Magnetization curves of an Ising model on the hexagonal diamond lattice, with J₁, J₁′ and J₂

The infinite hexagonal diamond lattice has sites (1,0,−1), (0,0,0), (0,0,3), (1,0,4), repeated with periods (1,1,0), (−1,2,0) and (0,0,8), with metric R² = 8x² + 8xy + 8y² + z². Each site has a spin σ = ±1, and H = Σ J σᵢσⱼ, counting each pair once, with couplings labelled by symmetry class.

class | R² | example | pairs per site
1 | 9 | (1,0,−1) to (0,0,0), Δz = ±1 | 3/2
1′ | 9 | (0,0,0) to (0,0,3), Δz = ±3 | 1/2
2 | 24 | (0,0,0) to (1,1,0), Δz = 0 | 3

Bound the least energy per site E₀ at each magnetization M from 0 to 1, for (J₁, J₁′, J₂) = (10, −4, 7), (4, 3, 3) and (−3, 3, 2).

With spatial averages M = ⟨σ⟩ and C = ⟨σᵢσⱼ⟩, the energy per site is E = (3/2)J₁C₁ + (1/2)J₁′C₁′ + 3J₂C₂. An inequality that holds in every state of a small cluster can be averaged over all the cluster's symmetry images. That makes it a linear constraint on these moments in any configuration, periodic or not. Below, a, b, c, … are the values on a cluster's sites, in order, and brackets give the classes of their pairs. Coexisting domains of two structures attain the chord between their points (M, E). Kanamori's method proves a chord to be E₀ by writing E minus the chord as a sum of nonnegative terms.

For (10, −4, 7), E = 15C₁ − 2C₁′ + 21C₂. A search of periodic cells suggests these structures, with moments (M, C₁, C₁′, C₂):
I: σ = −1 only where x + y ≡ 0 mod 2 (8-site cell); (0, −1/3, 1, −1/3); E = −14
II: σ = −1 only where y ≡ 0 mod 3 (12-site cell); (1/3, 1/9, 1, −1/3); E = −22/3
III: σ = −1 only at (0,2,−1), (0,0,0), (0,0,3), (0,2,4), with periods (0,0,8), (2,2,0), (−2,4,0) (16-site cell); (1/2, 0, 1, 0); E = −2
IV: σ = +1 everywhere; (1, 1, 1, 1); E = 34

On the equilateral triangle a (2,−1,0), b (0,0,0), c (1,1,0) [all pairs in class 2], ⟨(a+b+c)²⟩ = 3 + 6C₂ ≥ 1, as the sum is odd, so L₁ = 1 + 3C₂ ≥ 0.
On the tetrahedron a (1,0,−1), b (2,−1,0), c (0,0,0), d (1,1,0) [ab, ac, ad in class 1; bc, bd, cd in 2], ⟨(a+b+c+d−1)²⟩ = 5 − 8M + 6C₁ + 6C₂ ≥ 1, so L₂ = 2 − 4M + 3C₁ + 3C₂ ≥ 0.
Chord I–II is exact, as E − (20M − 14) = 2L₁ + 5L₂ + 2(1 − C₁′) ≥ 0.
On (0,0,0), (1,1,0) [in class 2], L₃ = ⟨(1−a)(1−b)⟩ = 1 − 2M + C₂ ≥ 0.
Chord II–III is exact, as E − (32M − 18) = 5L₂ + 6L₃ + 2(1 − C₁′) ≥ 0.
On (1,0,−1), (0,0,0) [in class 1], L₄ = ⟨(1−a)(1−b)⟩ = 1 − 2M + C₁ ≥ 0.
Chord III–IV is exact, as E − (72M − 38) = 21L₃ + 15L₄ + 2(1 − C₁′) ≥ 0.

So in a field, with energy E − hM, M = 0 for 0 < h < 20, M = 1/3 for 20 < h < 32, M = 1/2 for 32 < h < 72 and M = 1 for h > 72. A linear program at fixed M also bounds E₀, starting from the range that the one-site moment leaves each term alone (Fréchet's inequalities). The table gives its bound at the M of I, II and III as larger clusters are admitted, and the worst gap there, relative to the 14 by which I beats a random arrangement with the same M, which has E = 0.

M | 0 | 1/3 | 1/2 | gap
each term alone (Fréchet) | −38 | −14 | −2 | 171%
plus L on ≤ 3 sites | −24 | −14 | −2 | 71%
plus L on ≤ 4 sites | −14 | −22/3 | −2 | 0

For (4, 3, 3), E = 6C₁ + (3/2)C₁′ + 9C₂. The candidates are:
V: σ = −1 only where x − y + 3z ≡ 0, 1 mod 6 (8-site cell); (0, −1/3, −1, −1/3); E = −13/2
VI: σ = −1 only where 8x + 3z ≡ 0, 1, 4, 21 mod 24 (12-site cell); (1/3, 1/9, −1/3, −1/3); E = −17/6
VII: σ = −1 only at (0,2,−1), (0,0,0), (3,0,3), (1,0,4), with periods (0,0,8), (2,2,0), (−2,4,0) (16-site cell); (1/2, 0, 0, 0); E = 0
IV: M = 1, E = 33/2

On (0,0,0), (0,0,3) [in class 1′], L₅ = ⟨(1−a)(1−b)⟩ = 1 − 2M + C₁′ ≥ 0.
Chord V–VI is exact, as E − (11M − 13/2) = L₁ + 2L₂ + (3/2)L₅ ≥ 0.
Chord VI–VII is exact, as E − (17M − 17/2) = 2L₂ + 3L₃ + (3/2)L₅ ≥ 0.
Chord VII–IV is exact, as E − (33M − 33/2) = 9L₃ + 6L₄ + (3/2)L₅ ≥ 0.
So M = 0 for 0 < h < 11, M = 1/3 for 11 < h < 17, M = 1/2 for 17 < h < 33 and M = 1 for h > 33. At M = 0 the linear program's bound, with Fréchet's inequalities always kept, drops from −13/2 to −17/2 without L₁ and −21/2 without L₂. No other single L matters there.

For (−3, 3, 2), E = −(9/2)C₁ + (3/2)C₁′ + 6C₂. The candidates are:
VIII: σ = −1 only where x + y + z ≡ 0 mod 2 (8-site cell); (0, 1/3, −1, −1/3); E = −5
VI: M = 1/3, E = −3
IV: M = 1, E = 3

On the sites of L₂, ⟨(b+c+d−a−1)²⟩ = 5 − 4M − 6C₁ + 6C₂ ≥ 1, so L₆ = 2 − 2M − 3C₁ + 3C₂ ≥ 0.
Chord VIII–VI is exact, as E − (6M − 5) = (1/2)L₁ + (3/2)L₅ + (3/2)L₆ ≥ 0.
Chord VI–IV is exact, as E − (9M − 6) = (3/2)L₃ + (3/2)L₅ + (3/2)L₆ ≥ 0.
So M = 0 for 0 < h < 6, M = 1/3 for 6 < h < 9 and M = 1 for h > 9. At M = 0 the linear program's bound drops from −5 to −11/2 without L₁ and −8 without L₆. No other single L matters there.

The searches whose results were kept took under 0.01 s, with candidate clusters and inequalities already listed.